Casimir bounds for Fe₁₂ as a triangulated polyhedron with 12 vertices

All 12 sites are Fe³⁺ (s = 5/2). H = Σ J Sᵢ·Sⱼ over 30 bonds (model values, cm⁻¹):
J = 60 on 2–3, 3–9, 4–5, 5–6, 7–11, 10–11
J = 50 on 1–2, 1–4, 2–5, 3–4, 3–7, 5–10, 6–11, 6–12, 7–8, 8–9, 9–11, 10–12
J = 20 on 1–3, 1–5, 2–6, 2–7, 3–8, 4–9, 4–10, 5–12, 6–7, 8–11, 9–10, 11–12
Bound E₀, the lowest of its 2.2×10⁹ energies, by splitting H into solvable pieces.

Bounds, including those in the coupled state's steps, are rounded outwards (lower ones down, upper ones up). Gaps, the slack and its shares come from the printed numbers.

If H is a sum of pieces, E₀ is at least the sum of their lowest eigenvalues. S(A) sums the spins on the sites A, so S(A)² = Σ s(s+1) + 2Σ Sᵢ·Sⱼ. Two such spins of sizes a and b, coupled to c (written a ⊗ b → c), have S(A)·S(B) = [c(c+1) − a(a+1) − b(b+1)]/2. Images are under the 6 symmetries generated by (2 4)(3 5)(6 9)(7 10)(8 12) and (1 12 8)(2 6 7)(3 5 11)(4 10 9).

Minimizing each bond, E₀ ≥ −12×50×(5/2)×(5/2 + 1) − 12×20×(5/2)×(5/2 + 1) − 6×60×(5/2)×(5/2 + 1) = −10500. That would need S₃·S(1,2,4,7,8,9) = −6×8.75 = −52.5, below its minimum −40.

A star is a site with some of its neighbours. A linear program shares the couplings among stars:
  10 S₂·S(1,3,6,7) ≥ −10×(5/2)×(10 + 1) = −275 [6 images]
  50 S₃·S(2,4,7,9) ≥ −50×(5/2)×(10 + 1) = −1375; likewise S₅·S(2,4,6,10) and S₁₁·S(6,7,9,10)
  20 S₁·S(2,3,4) ≥ −20×(5/2)×(15/2 + 1) = −425 [6 images]
Pairs in several pieces get their full J: 2×20 + 10 = 50 on 1–2; 50 + 10 = 60 on 2–3; 2×10 = 20 on 2–6 (and pairs equivalent by symmetry). So E₀ ≥ −6×275 − 3×1375 − 6×425 = −8325. No weights do better: ⟨Sᵢ·Sⱼ⟩ = −7.5 on 1–2, 2–3; −6.25 on 1–3, 2–5, 2–6 (and images) obeys all such inequalities at this energy. But it makes S(1,2,3)² = 26.25 + 2×(−2×7.5 − 6.25) = −16.25, below its minimum 0.75.

Adding triangles:
  25 S₃·S(2,4,7,9) ≥ −25×(5/2)×(10 + 1) = −687.5; likewise S₅·S(2,4,6,10) and S₁₁·S(6,7,9,10)
  30 S₁·S(2,4) ≥ −30×(5/2)×(5 + 1) = −450; likewise S₈·S(7,9) and S₁₂·S(6,10)
  7.5 S(1,2,3)² ≥ 7.5×(1/2)×(3/2) = 5.625; likewise S(1,4,5)², S(3,8,9)², S(5,6,12)², S(7,8,11)² and S(10,11,12)²
  2.5 S(1,2,5)² ≥ 2.5×(1/2)×(3/2) = 1.875; likewise S(1,3,4)², S(3,7,8)², S(5,10,12)², S(6,11,12)² and S(8,9,11)²
  10 S(2,3,7)² ≥ 10×(1/2)×(3/2) = 7.5; likewise S(2,5,6)², S(3,4,9)², S(4,5,10)², S(6,7,11)² and S(9,10,11)²
Pairs in several pieces get their full J: 30 + 15 + 5 = 50 on 1–2; 15 + 5 = 20 on 1–3; 25 + 20 + 15 = 60 on 2–3; 25 + 20 + 5 = 50 on 2–5 (and pairs equivalent by symmetry). Subtract the squares' s(s+1) terms, 360×8.75 = 3150. So E₀ ≥ −3×687.5 − 3×450 + 6×5.625 + 6×1.875 + 6×7.5 − 3150 = −6472.5. Bicliques such as S(2,4)·S(1,3,5) gain nothing.

S(A)², S(B)² and S(A)·S(B) commute, so mixed pieces are solvable too, bonded or not:
  −2.6 S(2,6)·S(4,9,10,11) + 0.9 S(2,6)² + 1.3 S(4,9,10,11)² is least at 0 ⊗ 0 → 0: −2.6×0 + 0.9×0 + 1.3×0 = 0 [6 images]
  33.8 S₃·S(2,4,7,9) + 5.2 S(2,4,7,9)² is least at 5/2 ⊗ 8 → 11/2: 33.8×(−22.5) + 5.2×72 = −386.1 [3 images]
  16.2 S(3,5)·S(1,2,4) + 13.9 S(1,2,4)² is least at 5 ⊗ 5/2 → 5/2: 16.2×(−15) + 13.9×8.75 = −121.375 [3 images]
  14.8 S₁·S(2,4) − 19.1 S(2,4)² is least at 5/2 ⊗ 5 → 5/2: 14.8×(−15) − 19.1×30 = −795 [3 images]
  7.4 S₂·S(1,3) + 1.9 S(1,3)² is least at 5/2 ⊗ 4 → 3/2: 7.4×(−12.5) + 1.9×20 = −54.5 [6 images]
Pairs in several pieces get their full J: 27.8 + 14.8 + 7.4 = 50 on 1–2; 16.2 + 3.8 = 20 on 1–3; 33.8 + 16.2 + 7.4 + 2.6 = 60 on 2–3; 27.8 + 2×10.4 − 4×2.6 − 38.2 = 0 on 2–4; 33.8 + 16.2 + 2.6 − 2.6 = 50 on 2–5; 10.4 + 3×2.6 + 1.8 = 20 on 2–6; 10.4 − 4×2.6 = 0 on 2–9, 2–10; 2.6 − 2.6 = 0 on 2–11 (and pairs equivalent by symmetry). Subtract the squares' s(s+1) terms, 137.7×8.75 = 1204.875. So E₀ ≥ −3×386.1 − 3×121.375 − 3×795 − 6×54.5 − 1204.875 = −5439.3.

Any state's mean energy bounds E₀ from above. A collinear state with 2, 4, 6, 7, 9, 10 down frustrates 1–3, 1–5, 2–6, 2–7, 3–8, 4–9, 4–10, 5–12, 6–7, 8–11, 9–10, 11–12 and gives −6×375 − 12×312.5 + 12×125 = −4500. In a coupled state Sᵢ acts as gᵢS(A) (projection theorem), with g = 1 at first. Joining A to B adds the energy K times the product S(A)·S(B), where K = Σ J gᵢgⱼ over the bonds between them:
  Align S(2,4) to 5: g = 1/2.
  Align S(5,11) to 5: g = 1/2.
  Align S(6,10) to 5: g = 1/2.
  Align S(7,9) to 5: g = 1/2.
  S(7,9) with S₈, 5 ⊗ 5/2 → 5/2: product (8.75 − 30 − 8.75)/2 = −15, K = 2×50×(1/2) = 50, energy −750; g scales by (30 − 15)/8.75 = 12/7 and −5/7.
  S(6,10) with S₁₂, 5 ⊗ 5/2 → 5/2: product (8.75 − 30 − 8.75)/2 = −15, K = 2×50×(1/2) = 50, energy −750; g scales by (30 − 15)/8.75 = 12/7 and −5/7.
  S₁ with S(2,4), 5/2 ⊗ 5 → 5/2: product (8.75 − 8.75 − 30)/2 = −15, K = 2×50×(1/2) = 50, energy −750; g scales by (8.75 − 15)/8.75 = −5/7 and 12/7.
  S(1,2,4) with S(7,8,9), 5/2 ⊗ 5/2 → 5: product (30 − 8.75 − 8.75)/2 = 6.25, K = 2×20×(6/7)×(6/7) = 1440/49, energy 9000/49; g scales by 1/2 and 1/2.
  S(5,11) with S(6,10,12), 5 ⊗ 5/2 → 5/2: product (8.75 − 30 − 8.75)/2 = −15, K = 2×60×(1/2)×(6/7) + 2×50×(1/2)×(6/7) + 2×20×(−5/7)×(1/2) = 80, energy −1200; g scales by (30 − 15)/8.75 = 12/7 and −5/7.
  S₃ with S(5,6,10,11,12), 5/2 ⊗ 5/2 → 5: product (30 − 8.75 − 8.75)/2 = 6.25, K = 0, energy 0; g scales by 1/2 and 1/2.
  S(1,2,4,7,8,9) with S(3,5,6,10,11,12), 5 ⊗ 5 → 0: product (0 − 30 − 30)/2 = −30, K = 21880/343, energy < −1913.7.
So E₀ ≤ −3×750 + 9000/49 − 1200 − 1913.7 < −5180.0, with S = 0.

method | certified E₀ | relative gap to −5271.1
30 bonds | ≥ −10500.0 | 99.2%
+ 360 stars | ≥ −8325.0 | 58%
+ 20 triangles | ≥ −6472.5 | 23%
+ 39 bicliques | ≥ −6472.5 | 23%
21 pieces as above | ≥ −5439.3 | 3.2%
best mixed pieces found on pairs, ≤ 6 connected sites, stars or bicliques (0.4 s) | ≥ −5419.0 | 2.8%
SDP, ⟨O†O⟩ ≥ 0 for O linear in the spins (14 moments, <0.1 s) | ≥ −6300.1 | 20%
SDP, O quadratic (408 moments, 0.5 s) | ≥ −5287.2 | 0.31%
collinear | ≤ −4500.0 | 15%
coupled | ≤ −5180.0 | 1.7%
matrix-product state (80 multiplets kept, S = 0, 3 s) | ≤ −5271.1 | 0

Uncertified ⟨Sᵢ·Sⱼ⟩, averaged over images, in the matrix-product state (coupled state in brackets): −7.49 (−7.50) on 1–2, 5.39 (5.10) on 1–3, −6.46 (−6.12) on 2–3, −6.20 (−6.12) on 2–5, 4.28 (4.15) on 2–6. The last split's slack, −5271.1 + 5439.3 = 168.2, divides among its pieces by how far their means in that state (from unrounded correlations) exceed their minima:
piece | mean | minimum | share with images
33.8 S₃·S(2,4,7,9) + 5.2 S(2,4,7,9)² | −365.8 | −386.1 | 36%
−2.6 S(2,6)·S(4,9,10,11) + 0.9 S(2,6)² + 1.3 S(4,9,10,11)² | 8.4 | 0 | 30%
7.4 S₂·S(1,3) + 1.9 S(1,3)² | −49.4 | −54.5 | 18%
16.2 S(3,5)·S(1,2,4) + 13.9 S(1,2,4)² | −113.5 | −121.375 | 14%
14.8 S₁·S(2,4) − 19.1 S(2,4)² | −794.08 | −795 | 2%